Gap of a valence-bond solid of spin 2

An infinite chain repeats the sites A, B, of spins 2, 2. H = Σhᵢ has P(4) on AB and P(2) + P(3) + P(4) on BA, where P(J) projects two neighbours on total spin J. Bound the bulk gap Δ.

All bounds are rounded outwards (lower ones down, upper ones up). The percentage width comes from the printed bounds, as does the percentage after “at least”, which is rounded down.

The ground state Ω has n = 1, 3 spin-½ singlets on AB, BA, which caps J at 3, 1, and is unique by the AKLT argument. With x = Sᵢ·Sᵢ₊₁:
AB: J = 0, 1, 2, 3, 4 has x = −6, −5, −3, 0, 4, so h = (x + 6)(x + 5)(x + 3)x/2520
BA: J = 0, 1, 2, 3, 4 has x = −6, −5, −3, 0, 4, so h = (x + 6)(x + 5)(x − 2)(x − 3)/180

Upper bounds. The single mode ΣuᵢSᵢᶻΩ is orthogonal to Ω. Sᵢᶻ raises a bond's total spin J by at most 1, so the bond costs K|uᵢ − uᵢ₊₁|², with K the product of the top J's probability, the mean squared matrix element and the first penalty. Correlations are ⟨SᵢᶻSⱼᶻ⟩ = (Sᵢ+1)(Sⱼ+1)/3 times −n/(n+2) for each bond between.
bond | J: probability | squared element | K | −n/(n+2)
AB | 0: 1/10, 1: 27/100, 2: 7/20, 3: 7/25 | 3 → 4: 3/7 | 3/25 | −1/3
BA | 0: 2/5, 1: 3/5 | 1 → 2: 7/6 | 7/10 | −3/5
For uᵢ = (−1)ⁱ a cell has energy 82/25 and squared norm 14, so Δ ≤ 41/175. Optimizing a plane wave that alters Ω's matrix-product tensors on 1, 2, 3 sites (10, 62, 202 parameters, 0.3 s) gives Δ ≤ 0.198, 0.167, 0.1639 at a phase per cell of 0. On 2 sites, waves with Sᶻ = 0, 1, 2 give 0.167, 0.167, 0.450.

On three sites the penalized spins of the two bonds overlap by 6j symbols. The lowest sectors of h₁ + h₂ with several states in which both bonds can be penalized:
sites | total spin | bond spins | overlaps | least nonzero level
ABA | 2 | 4 × 2,3,4 | [[6√5/35,3√7/70,1/70]] | 3/5
ABA | 3 | 4 × 2,3,4 | [[3√10/14,√21/14,1/14]] | (E − 1)²(7E² − 14E + 3) = 0, E = (7 − 2√7)/7
ABA | 4 | 4 × 2,3,4 | [[√110/14,√77/14,3/14]] | 1
ABA | 5 | 4 × 3,4 | [[√3/2,1/2]] | 1
BAB has the same least levels as ABA.
Over all sectors, listed or not, the nonzero levels are at least 0.244 on ABA and BAB. As H² ≥ Σ(hᵢ + hᵢ₊₁)² − Σhᵢ², and h² is at most its largest weight times h, H² ≥ γH holds with γ, set by AB, equal to 0.244 + 0.244 − 1, which is not positive.

Lower bounds. Let εₘ be the least nonzero level of m consecutive terms with open ends. Terms more than 1 apart commute, so their products are ≥ 0, and ‖h‖ ≤ 1. Squaring the block and adding its translates, as Knabe did, then gives Δ ≥ (mεₘ − 1)/(m − 1), which no length below makes positive. Gosset and Mozgunov's weights j(m + 1 − j) on the terms give (35/32)(ε₅ − 1/7) at m = 5. More flexibly, a semidefinite program makes Σᵢⱼhᵢhⱼ/(m − |i − j|) − γΣhᵢ/m + Y⊗1 − 1⊗Y ≥ 0 on the block, where Y acts on the excited states of m − 1 terms, within each total spin. Over all translates Y cancels and only distant products are missing, so H² ≥ γH and Δ ≥ γ.
m | largest matrix | εₘ ≥ | its total spin and sites | Gosset–Mozgunov | unknowns in Y | γ | seconds
2 | 5 | 0.2440 | 3, ABA | none | 4 | fails (≈ −0.51) | 0.05
3 | 17 | 0.2205 | 2, ABAB | none | 68 | 0.0670 | 0.3
4 | 70 | 0.2020 | 3, ABABA | 1/420 | 1103 | 0.1550 | 2
5 | 295 | 0.1947 | 4, ABABAB | 0.0567 | – | not run | 0.7

What mattered at m = 4. Each version of that inequality is limited by a worst block state (uncertified), whose products at distance 0, 1, … add up to about the best γ, in units of its energy. With Y = 0 it has 17, 33, 33, 17% of its energy on successive terms (averaged over degenerate states), whereas Y forces equal shares, on average over where the block starts.
version | % of its energy in the leading parts of h | products by distance | γ
Y = 0 | AB(4): 51, BA(2): 44, BA(3): 5, the rest: <1 | 1.000, −1.134, 0.122, 0.002 | none
no products beyond distance 1 | AB(4): 50, BA(2): 43, BA(3): 7, the rest: <1 | 1.000, −1.116 | none
full | AB(4): 52, BA(2): 44, BA(3): 4, the rest: <1 | 1.000, −0.984, 0.134, 0.004 | 0.1550

So 0.1550 ≤ Δ ≤ 0.1639, a width of 5.4% of the upper bound. The bound from the best explicit u above is too high by at least 42%.